Three Coulomb attractions of strengths 3, 1 and 2 between masses 1, 1 and 3

In the 3D continuum (ħ = 1), three particles with masses 1, 1 and 3 have
H = p₁²/2 + p₂²/2 + p₃²/6 − 3/r₁₂ − 1/r₁₃ − 2/r₂₃.
E is the bottom of the spectrum at zero total momentum, with no exchange symmetry imposed.

Final and intermediate bounds are rounded outwards (lower ones down, upper ones up), with their coefficients rounded in the safe direction and the minima after the result to the nearest. Gaps come from the printed bounds.

1. Pairs. If the momentum k is conjugate to a separation r, then ak² − g/r is a hydrogen atom, so at least −g²/(4a). A sum of such terms is at least the sum of their minima. If each particle splits its kinetic energy equally among its pairs, they get a = 1/2, 1/3, 1/3, and E ≥ −(9/(1/2) + 1/(1/3) + 4/(1/3))/4 = −8.25.

2. Pairs at zero total momentum. Each of these momenta is conjugate to its pair's separation, and is squared using p₁ + p₂ + p₃ = 0:
k₁₂ = 0.6p₁ − 0.4p₂, k₁₂² = 0.6p₁² + 0.4p₂² − 0.24p₃²
k₁₃ = 0.6p₁ − 0.4p₃, k₁₃² = 0.6p₁² − 0.24p₂² + 0.4p₃²
k₂₃ = p₂/2 − p₃/2, k₂₃² = −p₁²/4 + p₂²/2 + p₃²/2
The kinetic energy is at least 25k₁₂²/32 + 25k₁₃²/96 + k₂₃²/2, term by term:
p₁²: 0.6·(25/32) + 0.6·(25/96) − (1/4)(1/2) = 1/2
p₂²: 0.4·(25/32) − 0.24·(25/96) + (1/2)(1/2) = 1/2
p₃²: −0.24·(25/32) + 0.4·(25/96) + (1/2)(1/2) = 1/6
So E ≥ −(9/(25/32) + 1/(25/96) + 4/(1/2))/4 = −5.84.

3. Local energy. The positive ψ = exp(−3r₁₂/2 − 3r₁₃/4 − 3r₂₃/2) cancels every 1/r, and by Barta's inequality E is at least the least value of
Hψ/ψ = −9/4 − 3/8 − 3/2 − (9/8)·cos θ₁ − (9/4)·cos θ₂ − (3/8)·cos θ₃,
where θᵢ is the triangle's angle at i. With unit vectors eᵢ along the opposite sides, taken round the triangle, Σ wᵢ cos θᵢ = w₁w₂w₃(Σ 1/wᵢ² − |Σ eᵢ/wᵢ|²)/2. Here that vector's length is at least 8/3 − 4/9 − 8/9 ≥ 0, so the cosine terms are largest on a line with particle 3 in the middle, where they give 9/4 + 9/8 − 3/8 = 3. So E ≥ −7.125.

4. A trial state. Any state's mean energy bounds E from above. Put r₁₂ = x + y, r₁₃ = x + z, r₂₃ = y + z, with volume r₁₂r₁₃r₂₃ dx dy dz. For the weight exp(−αx − βy − γz), let Π = αβγ. In units of 1/Π³, the overlap (the integral of 1) is 2(α + β + γ)(αβ + αγ + βγ) − 4Π, and the integral of 1/r₁₂ is 2α²β² + (α + β + γ)Π. By parts, ψ = e^(−F) has ⟨p²⟩ = ⟨∇²F⟩/2. Take ψ = exp(−5r₁₂/2 − 2r₁₃ − 3r₂₃).
ψ² has (α, β, γ) = (9, 11, 10), Π = 990 and overlap 2·30·299 − 4·990 = 13980. 1/r₁₂ gives 2·99² + 29700 = 49302, 1/r₁₃ gives 2·90² + 29700 = 45900 and 1/r₂₃ gives 2·110² + 29700 = 53900.
Then p₁² gives (5/2)·49302 + 2·45900 = 215055, p₂² gives (5/2)·49302 + 3·53900 = 284955 and p₃² gives 2·45900 + 3·53900 = 253500. The kinetic energy is (1/2)·215055 + (1/2)·284955 + (1/6)·253500 = 292255 and the net attraction is 3·49302 + 45900 + 2·53900 = 301606.
Multiplying the exponents by λ gives ⟨H⟩ ≤ 20.906λ² − 21.574λ. At λ ≈ 0.5160, E ≤ −21.574²/(4·20.906) ≤ −5.565.

Result: −5.84 ≤ E ≤ −5.565. Relative to the trial state's total binding, 5.565, the gaps are 48.2% (equal shares), 4.9% (tuned shares) and 28.0% (local energy). A large basis gives −5.594 (uncertified), 0.246 above the lower bound and 0.029 below the upper.

In the trial state at λ = 0.5160, ⟨p₁²⟩ ≈ 4.0958, ⟨p₂²⟩ ≈ 5.4271 and ⟨p₃²⟩ ≈ 4.8280. The pair terms of step 2 then average:
12: (25/32)·3.4696 − 3·1.8197 ≈ −2.748, against the minimum −2.880
13: (25/96)·3.0862 − 1.6942 ≈ −0.891, against the minimum −0.960
23: (1/2)·4.1036 − 2·1.9894 ≈ −1.927, against the minimum −2.000

Second case. Three particles with masses 1, 1 and 3 have
H = p₁²/2 + p₂²/2 + p₃²/6 − 4/r₁₂ − 1/r₁₃ − 3/r₂₃.

1. Pairs. If each particle splits its kinetic energy equally among its pairs, they get a = 1/2, 1/3, 1/3, and E ≥ −(16/(1/2) + 1/(1/3) + 9/(1/3))/4 = −15.5.

2. Pairs at zero total momentum.
k₁₂ = 5p₁/8 − 3p₂/8, k₁₂² = 5p₁²/8 + 3p₂²/8 − 15p₃²/64
k₁₃ = 2p₁/3 − p₃/3, k₁₃² = 2p₁²/3 − 2p₂²/9 + p₃²/3
k₂₃ = 0.46p₂ − 0.54p₃, k₂₃² = −0.2484p₁² + 0.46p₂² + 0.54p₃²
The kinetic energy is at least 0.798k₁₂² + 0.199k₁₃² + 0.532k₂₃², term by term:
p₁²: (5/8)·0.798 + (2/3)·0.199 − 0.2484·0.532 ≤ 1/2
p₂²: (3/8)·0.798 − (2/9)·0.199 + 0.46·0.532 ≤ 1/2
p₃²: −(15/64)·0.798 + (1/3)·0.199 + 0.54·0.532 ≤ 1/6
So E ≥ −(16/0.798 + 1/0.199 + 9/0.532)/4 ≥ −10.499.

3. Local energy. The positive ψ = exp(−2r₁₂ − 3r₁₃/4 − 9r₂₃/4) cancels every 1/r, and by Barta's inequality E is at least the least value of
Hψ/ψ = −4 − 3/8 − 27/8 − (3/2)·cos θ₁ − (9/2)·cos θ₂ − (9/16)·cos θ₃,
where θᵢ is the triangle's angle at i. With unit vectors eᵢ along the opposite sides, taken round the triangle, Σ wᵢ cos θᵢ = w₁w₂w₃(Σ 1/wᵢ² − |Σ eᵢ/wᵢ|²)/2. Here that vector's length is at least 16/9 − 2/9 − 2/3 ≥ 0, so the cosine terms are largest on a line with particle 3 in the middle, where they give 9/2 + 3/2 − 9/16 = 87/16. So E ≥ −13.188.

4. A trial state. Take ψ = exp(−2r₁₂ − 3r₁₃/2 − 5r₂₃/2).
ψ² has (α, β, γ) = (7, 9, 8), Π = 504 and overlap 2·24·191 − 4·504 = 7152. 1/r₁₂ gives 2·63² + 12096 = 20034, 1/r₁₃ gives 2·56² + 12096 = 18368 and 1/r₂₃ gives 2·72² + 12096 = 22464.
Then p₁² gives 2·20034 + (3/2)·18368 = 67620, p₂² gives 2·20034 + (5/2)·22464 = 96228 and p₃² gives (3/2)·18368 + (5/2)·22464 = 83712. The kinetic energy is (1/2)·67620 + (1/2)·96228 + (1/6)·83712 = 95876 and the net attraction is 4·20034 + 18368 + 3·22464 = 165896.
Multiplying the exponents by λ gives ⟨H⟩ ≤ 13.4055λ² − 23.1957λ. At λ ≈ 0.8652, E ≤ −23.1957²/(4·13.4055) ≤ −10.033.

Result: −10.499 ≤ E ≤ −10.033. Relative to the trial state's total binding, 10.033, the gaps are 54.5% (equal shares), 4.6% (tuned shares) and 31.4% (local energy). A large basis gives −10.093 (uncertified).

In the trial state at λ = 0.8652, ⟨p₁²⟩ ≈ 7.07751, ⟨p₂²⟩ ≈ 10.0718 and ⟨p₃²⟩ ≈ 8.76180. The pair terms of step 2 then average:
12: 0.798·6.14682 − 4·2.42358 ≈ −4.789, against the minimum −5.013
13: 0.199·5.40076 − 2.22203 ≈ −1.147, against the minimum −1.256
23: 0.532·7.60635 − 3·2.71754 ≈ −4.106, against the minimum −4.229

Third case. Three particles with masses 1, 1 and 3 have
H = p₁²/2 + p₂²/2 + p₃²/6 − 4/r₁₂ − 3/r₁₃ − 3/r₂₃.

1. Pairs. If each particle splits its kinetic energy equally among its pairs, they get a = 1/2, 1/3, 1/3, and E ≥ −(16/(1/2) + 2·9/(1/3))/4 = −21.5.

2. Pairs at zero total momentum.
k₁₂ = p₁/2 − p₂/2, k₁₂² = p₁²/2 + p₂²/2 − p₃²/4
k₁₃ = 5p₁/8 − 3p₃/8, k₁₃² = 5p₁²/8 − 15p₂²/64 + 3p₃²/8
k₂₃ = 5p₂/8 − 3p₃/8, k₂₃² = −15p₁²/64 + 5p₂²/8 + 3p₃²/8
The kinetic energy is at least 0.656k₁₂² + 0.44k₁₃² + 0.44k₂₃², term by term:
p₁²: (1/2)·0.656 + (5/8)·0.44 − (15/64)·0.44 ≤ 1/2
p₂²: (1/2)·0.656 − (15/64)·0.44 + (5/8)·0.44 ≤ 1/2
p₃²: −(1/4)·0.656 + (3/8)·0.44 + (3/8)·0.44 ≤ 1/6
So E ≥ −(16/0.656 + 2·9/0.44)/4 = −14725/902 ≥ −16.33.

3. Local energy. The positive ψ = exp(−2r₁₂ − 9r₁₃/4 − 9r₂₃/4) cancels every 1/r, and by Barta's inequality E is at least the least value of
Hψ/ψ = −4 − 27/8 − 27/8 − (9/2)·cos θ₁ − (9/2)·cos θ₂ − (27/16)·cos θ₃,
where θᵢ is the triangle's angle at i. With unit vectors eᵢ along the opposite sides, taken round the triangle, Σ wᵢ cos θᵢ = w₁w₂w₃(Σ 1/wᵢ² − |Σ eᵢ/wᵢ|²)/2. Here that vector's length is at least 16/27 − 2/9 − 2/9 ≥ 0, so the cosine terms are largest on a line with particle 3 in the middle, where they give 9/2 + 9/2 − 27/16 = 117/16. So E ≥ −18.07.

4. A trial state. Take ψ = exp(−r₁₂ − 3r₁₃/2 − 3r₂₃/2).
ψ² has (α, β, γ) = (5, 5, 6), Π = 150 and overlap 2·16·85 − 4·150 = 2120. 1/r₁₂ gives 2·25² + 2400 = 3650, 1/r₁₃ gives 2·30² + 2400 = 4200 and 1/r₂₃ gives 2·30² + 2400 = 4200.
Then p₁² gives 3650 + (3/2)·4200 = 9950, p₂² gives 3650 + (3/2)·4200 = 9950 and p₃² gives (3/2)·4200 + (3/2)·4200 = 12600. The kinetic energy is (1/2)·9950 + (1/2)·9950 + (1/6)·12600 = 12050 and the net attraction is 4·3650 + 3·4200 + 3·4200 = 39800.
Multiplying the exponents by λ gives ⟨H⟩ ≤ 5.6840λ² − 18.773λ. At λ ≈ 1.651, E ≤ −18.773²/(4·5.6840) ≤ −15.50.

Result: −16.33 ≤ E ≤ −15.50. Relative to the trial state's total binding, 15.50, the gaps are 38.7% (equal shares), 5.4% (tuned shares) and 16.6% (local energy). A large basis gives −15.54 (uncertified).

Since ⟨k²⟩ ≥ ⟨1/r⟩², step 2 also shows that the true ground state has Σ a(⟨1/r⟩ − g/(2a))² ≤ 16.33 − 15.50 = 0.83. Hence
⟨1/r₁₂⟩ lies within √(0.83/0.656) of 4/(2·0.656), so between 1.92 and 4.18; the trial state has 2.84.
⟨1/r₁₃⟩ lies within √(0.83/0.44) of 3/(2·0.44), so between 2.03 and 4.79; the trial state has 3.27.
⟨1/r₂₃⟩ lies within √(0.83/0.44) of 3/(2·0.44), so between 2.03 and 4.79; the trial state has 3.27.